Two electrons on a ring with a sideways force

Two electrons (ħ = m = 1) move in the continuum on a ring of circumference 6, with −3 ≤ x ≤ 3, in the potential v(x) = −cos(πx/3). They have the softened Coulomb repulsion w(r) = 1/√(r² + 0.25) along the chord r = (6/π)|sin(πΔx/6)|. E is the lowest singlet without flux. What does a flux Φ of half a quantum do?

Bounds, including those on w and one-electron levels, are rounded outwards (lower ones down, upper ones up). Gaps come from the printed numbers.

The lowest one-electron levels are:
Φ | orbital | free wavenumber | energy to first order in v | certified at least
0 | 1 | 0 | 0 + 0 | −0.516
0 | 2, 3 | ±(1/3)π | 0.548 + 0 ± 0 | 0.404, 0.900
0 | 4, 5 | ±(2/3)π | 2.193 + 0 ± 0 | 2.246, 2.265
½ | 1, 2 | ±(1/6)π | 0.137 + 0 ± 0.500 | −0.512, 0.332
Dropping w gives E ≥ −2 × 0.516 = −1.032, and w ≥ w(6/π) ≥ 0.506 raises that to −0.526.

A preliminary trial state gives E ≤ 0.09. Bazley's inequality w ≥ P[P(w + c)⁻¹P]⁻¹P − c holds for any projection P and shift c > 0. If P keeps the orbital products with energy under the cutoff 0.09 + c, all others stay at or above 0.09, and a finite matrix gives the bound. For the orbitals (1,1) alone, ⟨w⟩ ≈ 1.225 would become 1/0.4705 − 1 ≈ 1.125 at c = 1. The cutoff 1.09 keeps (1,1), (1,2), (1,3) and (2,2), where 1/(w + 1) ≈ [[0.471, 0, −0.054, −0.057], [0, 0.472, 0, 0], [−0.054, 0, 0.571, 0.044], [−0.057, 0, 0.044, 0.531]]. From unrounded entries and orbital energies, H becomes [[0.142, 0, 0.190, 0.216], [0, 1.006, 0, 0], [0.190, 0, 1.165, −0.129], [0.216, 0, −0.129, 1.724]], which gives 0.074. The final trial state's main configurations in the first eight orbitals have these uncertified weights.
orbitals | energy | in that matrix's lowest state | in the final trial state
(1,1) | −2 × 0.516 = −1.032 | 0.9454 | 0.9330
(1,3) | −0.516 + 0.900 = 0.384 | 0.0345 | 0.0396
(2,2) | 2 × 0.404 = 0.808 | 0.0201 | 0.0226
(1,5) | −0.516 + 2.265 = 1.749 | left out | 0.0018
(2,4) | 0.404 + 2.246 = 2.650 | left out | 0.0011
(3,3) | 2 × 0.900 = 1.800 | left out | 0.0011
(3,5) | 0.900 + 2.265 = 3.165 | left out | 0.0004
all others | – | under 0.0005 | 0.0004

Rayleigh–Ritz gives upper bounds, and gaps are relative to w's effect, 1.12.
c | cutoff | states | lower | upper | gap | time
1 | 1.09 | 4 | 0.074 | 0.105 | 2.8% | 20 ms
3 | 3.09 | 10 | 0.0864 | 0.0935 | 0.63% | 20 ms
10 | 10.09 | 34 | 0.08874 | 0.08910 | 0.032% | 20 ms
30 | 30.09 | 94 | 0.088867 | 0.088879 | 0.0011% | 30 ms
At the fixed cutoff 10.09, c = 0.5 gives 0.08675, c = 5 gives 0.08845, c = 10 gives 0.08874 and c = 11 gives only the omitted states' 10.09 − 11 = −0.91. Altogether 0.088867 ≤ E ≤ 0.088879.

The same method encloses the other states.
state | bound without w | main orbitals and weight | lower | upper | minus E
lowest triplet at Φ = 0 | −0.112 | (1,2), 99% | 0.6033647 | 0.6033696 | [0.5144857, 0.5145026]
lowest singlet at Φ = ½ | −1.024 | (1,1), 95% | 0.116553 | 0.116566 | [0.027674, 0.027699]
lowest triplet at Φ = ½ | −0.180 | (1,2), 99% | 0.5127470 | 0.5127512 | [0.4238680, 0.4238842]
The flux raises the ground state by between 0.027674 and 0.027699. The ground state is a singlet at both fluxes.

Other repulsions give:
w | ground state at Φ = 0 | at Φ = ½ | shift
0.1/√(r² + 0.25) | singlet [−0.90945, −0.90944] | singlet [−0.90054, −0.90053] | [0.00890, 0.00892]
0.25/√(r² + 0.25) | singlet [−0.73077, −0.73076] | singlet [−0.71986, −0.71985] | [0.01090, 0.01092]
0.5/√(r² + 0.25) | singlet [−0.44341, −0.44339] | singlet [−0.42824, −0.42823] | [0.01515, 0.01518]
1.5/√(r² + 0.25) | singlet [0.56253, 0.56255] | singlet [0.60806, 0.60808] | [0.04551, 0.04555]